Rydberg blockade on a 15-site patch of the honeycomb lattice, at detuning Δ = 1

15 atoms sit on a triangular grid of spacing 1 (dots are empty):
 1   .   .   .
   2   3   .   .
 4   .   5   6
   7   8   .   9
10   .  11  12
  13  14   .   .
15   .   .   .
A radius of 1.3 blockades 17 pairs: 1–2, 2–3, 2–4, 3–5, 4–7, 5–6, 5–8, 6–9, 7–8, 7–10, 8–11, 9–12, 10–13, 11–12, 11–14, 13–14, 13–15. No such pair may be doubly excited. In units of half the Rabi frequency, H = −Σ σˣᵢ − Δk on the allowed configurations, where k counts excited atoms and Δ = 1. Bound the lowest energy E₀.

Bounds, including those on Hψ/ψ, ⟨k⟩ and the cliques' levels, are rounded outwards (lower ones down, upper ones up). Widths come from the printed bounds.

Keeping the blockade only inside the cliques {1,2}, {3,5}, {4,7}, {6,9}, {8}, {10}, {11,14}, {12}, {13,15} enlarges the space, which can only lower the energy. Each clique is then a superatom whose drive grows as √size, with lowest level −(1 + √(1 + 4×2))/2 = −2 and −(1 + √(1 + 4×1))/2 > −1.619, so E₀ ≥ −6×2 − 3×1.619 = −16.857.

Off-diagonal elements are ≤ 0, so E₀ ≥ min Hψ/ψ for any ψ > 0 (Barta). The N(k) configurations with k excitations leave at most F(k) atoms free to be excited. Take ψ = 1.13ᵏ. Then Hψ/ψ (last column) is lowest for an excited set that leaves the most free:
k | N | such a set | its free atoms | F | −k/1.13 − k − 1.13F ≥
0 | 1 | {} | {1…15} | 15 | −16.95
1 | 15 | {1} | {3…15} | 13 | −16.58
2 | 88 | {1,3} | {4,6…15} | 11 | −16.2
3 | 259 | {1,3,4} | {6,8…15} | 9 | −15.83
4 | 410 | {1,4,10,15} | {3,5,6,8,9,11,12,14} | 8 | −16.58
5 | 355 | {1,3,4,10,15} | {6,8,9,11,12,14} | 6 | −16.21
6 | 173 | {1,3,4,6,8,12} | {10,13,14,15} | 4 | −15.83
7 | 51 | {1,3,4,8,10,14,15} | {6,9,12} | 3 | −16.59
8 | 10 | {1,3,4,6,8,10,12,14} | {15} | 1 | −16.21
9 | 1 | {1,3,4,6,8,10,12,14,15} | {} | 0 | −16.97
So this ψ gives E₀ ≥ −16.97. From above, ψ = 2ᵏ weights the rows by N×4ᵏ ≈ 1, 60, 1408, 16,576, 104,960, 363,520, 708,608, 835,584, 655,360, 262,144. The unrounded weights give ⟨k⟩ ≥ 6.781, so E₀ ≤ −(1 + 2/2)⟨k⟩ ≤ −13.56.

Now let ψ be any function of k. Barta gives E₀ ≥ −16.23 if every ratio r(k) = ψ(k+1)/ψ(k) has F(k)r(k) ≤ 16.23 − k − k/r(k−1). Rounding each down:
  r(0) = 16.23/15 → 1.082
  r(1) = (16.23 − 1 − 1/1.082)/13 → 1.1
  r(2) = (16.23 − 2 − 2/1.1)/11 → 1.128
  r(3) = (16.23 − 3 − 3/1.128)/9 → 1.174
  r(4) = (16.23 − 4 − 4/1.174)/8 → 1.102
  r(5) = (16.23 − 5 − 5/1.102)/6 → 1.115
  r(6) = (16.23 − 6 − 6/1.115)/4 → 1.212
  r(7) = (16.23 − 7 − 7/1.212)/3 → 1.151
  r(8) = (16.23 − 8 − 8/1.151)/1 → 1.279
and finally 16.23 − 9 − 9/1.279 ≈ 0.19 ≥ 0. This is a tridiagonal eigenproblem with squared off-diagonals (k+1)F(k) = 15, 26, 33, 36, 40, 36, 28, 24, 9. Rayleigh's upper bound replaces F(k) by its mean (k+1)N(k+1)/N(k), giving 15, 2²×88/15 ≈ 23.5, 3²×259/88 ≈ 26.5, 4²×410/259 ≈ 25.3, 5²×355/410 ≈ 21.6, 6²×173/355 ≈ 17.5, 7²×51/173 ≈ 14.4, 8²×10/51 ≈ 12.5, 9²×1/10 ≈ 8.10.

Or each excited atom brings its own factor:
atoms | neighbours | factor | true occupation ≈
1, 15 | 1: {2} | 1.34 | 0.72
3, 14 | 3: {2,5} | 1.34 | 0.71
4, 10 | 4: {2,7} | 1.34 | 0.71
6, 12 | 6: {5,9} | 1.34 | 0.68
9 | 9: {6,12} | 0.62 | 0.02
2, 13 | 2: {1,3,4} | 0.62 | 0.002
5, 11 | 5: {3,6,8} | 0.62 | 0.003
7 | 7: {4,8,10} | 0.62 | 0.002
8 | 8: {5,7,11} | 1.34 | 0.70
Of the 1363 configurations, none is worse than the first of these three:
  none excited, all free: −9×1.34 − 6×0.62 ≥ −15.780
  {1,3,4,6,8,10,12,14,15} excited, none free: −9 − 9/1.34 ≥ −15.717
  {2,5,7,9,11,13} excited, none free: −6 − 6/0.62 ≥ −15.678
So E₀ ≥ −15.780, against −16.97 with one factor.

Barta's and Rayleigh's bounds, each optimized separately, with parameters counted after symmetry and widths relative to the 5.634 that driving provably gains below −9:
  ψ(k), from the two tridiagonal eigenvalues (9 parameters): [−16.2241, −13.6223], 46%
  a factor per excited atom (9 parameters): [−15.7318, −14.6301], 20%
  × a function of k (17 parameters): [−15.2228, −14.6309], 11%
  × a factor per free atom (25 parameters, 0.2 s): [−14.6831, −14.6339], 0.87%
  × pair factors at distance 2 in the blockade graph (35 parameters, 0.3 s): [−14.6526, −14.6339], 0.33%
  eigenvector (all 1363 configurations): [−14.6341, −14.6340]

Elsewhere ψ(k) gives [−3.38, −3.20] at Δ = −4, [−11.11, −9.00] at Δ = 0, [−22.82, −21.09] at Δ = 2 and [−180.46, −180.40] at Δ = 20. For large Δ the ends approach −9Δ − 9/Δ and −9Δ − 8.10/Δ.